Four electrons on a sphere

Four electrons move on a continuous sphere of radius R = 1 bohr. In units of R and ħ²/mR², and with angular momenta l, H = Σ½lᵢ² + ΣV over six pairs, with V = 1/r along the chord r. E is the lowest level of symmetry ¹Sᵉ.

Bounds are rounded outwards (lower ones down, upper ones up). Gaps come from the printed numbers.

Shells l = 0, 1, 2, 3, … have energies 0, 1, 3, 6, … This symmetry first occurs in the configuration s²p², and has 1, 1, 1, 1, 3, 2, 3, … multiplets at kinetic energies 2, 4, 5, 6, 8, 10, 12, … So r ≤ 2 gives E ≥ 2 + 6 × 0.5 = 5.

In Legendre polynomials 1/r = ΣPₖ and r = 4/3 − (4/5)P₁ − (4/21)P₂ − … By exchange symmetry and angular momentum J, that state and the first of some other symmetries have these numbers of pairs.
pair | J | ⟨1/r⟩ = ⟨P₀⟩ + ⟨P₁⟩ + … | ⟨r⟩ | ¹Sᵉ | ³Pᵉ | ¹Dᵉ | ⁵S°
s², symmetric | 0 | 1 | 4/3 | 1 | 1 | 1 | 0
sp, antisymmetric | 1 | 1 − 1/3 = 2/3 | 8/5 | 3 | 3 | 3 | 3
sp, symmetric | 1 | 1 + 1/3 = 4/3 | 16/15 | 1 | 1 | 1 | 0
p², antisymmetric | 1 | 1 + 0 − 1/5 = 4/5 | 48/35 | 0 | 1 | 0 | 3
p², symmetric | 0 | 1 + 0 + 2/5 = 7/5 | 44/35 | 1 | 0 | 0 | 0
p², symmetric | 2 | 1 + 0 + 1/25 = 26/25 | 232/175 | 0 | 0 | 1 | 0
For ¹Sᵉ, first order is 2 + 1 × (1.0000 + 2.0000 + 1.3333 + 1.4000), so E ≤ 7.734. Bazley's V ≥ Π(ΠV⁻¹Π)⁻¹Π, with Π projecting on this configuration, puts 1/⟨r⟩ for ⟨1/r⟩, giving 2 + 1 × (0.7500 + 1.8750 + 0.9375 + 0.7955) ≈ 6.358, but the untouched levels start at 4, so only that much is proved.

Projecting V + c on all products under a kinetic cut leaves the others above cut − 6c. For example 1/(V + 3.2) ≈ 0.245 − 0.0420P₁ − 0.0297P₂ − 0.0223P₃ − … Against Rayleigh–Ritz there, relative to the Coulomb shift 5.27:
cut | multiplets | c | lower | upper | gap | time
8 | 4 | 0.1 | 6.912 | 7.369 | 8.7% | 50 ms
13 | 12 | 0.9 | 7.080 | 7.300 | 4.2% | 0.11 s
19 | 28 | 1.9 | 7.127 | 7.284 | 3.0% | 0.39 s
27 | 60 | 3.2 | 7.163 | 7.271 | 2.0% | 2.6 s
At the last cut c = 0 would give 7.113. Altogether 7.163 ≤ E ≤ 7.271. In the trial state's main configurations, the projected (and trial) state has weight 0.918 (0.894) in s²p², 0.052 (0.061) in p⁴, 0.021 (0.029) in s²d², 0.003 (0.006) in sp²d and 0.004 (0.005) in spdf, and its pairs average P₁ ≈ −0.169 (−0.173), P₂ ≈ 0.032 (0.023) and P₃ ≈ −0.021 (−0.026).

The same method encloses those other symmetries' lowest levels.
symmetry | first in | first order | lowest level | against E
³Pᵉ | s²p² | 2 + 1 × (1.0000 + 2.0000 + 1.3333 + 0.8000) ≈ 7.133 | [6.774, 6.850] | 0.313 to 0.497 below
¹Dᵉ | s²p² | 2 + 1 × (1.0000 + 2.0000 + 1.3333 + 1.0400) ≈ 7.373 | [6.934, 7.021] | 0.142 to 0.337 below
⁵S° | sp³ | 3 + 1 × (2.0000 + 2.4000) ≈ 7.400 | [7.3421, 7.3470] | 0.0711 to 0.1840 above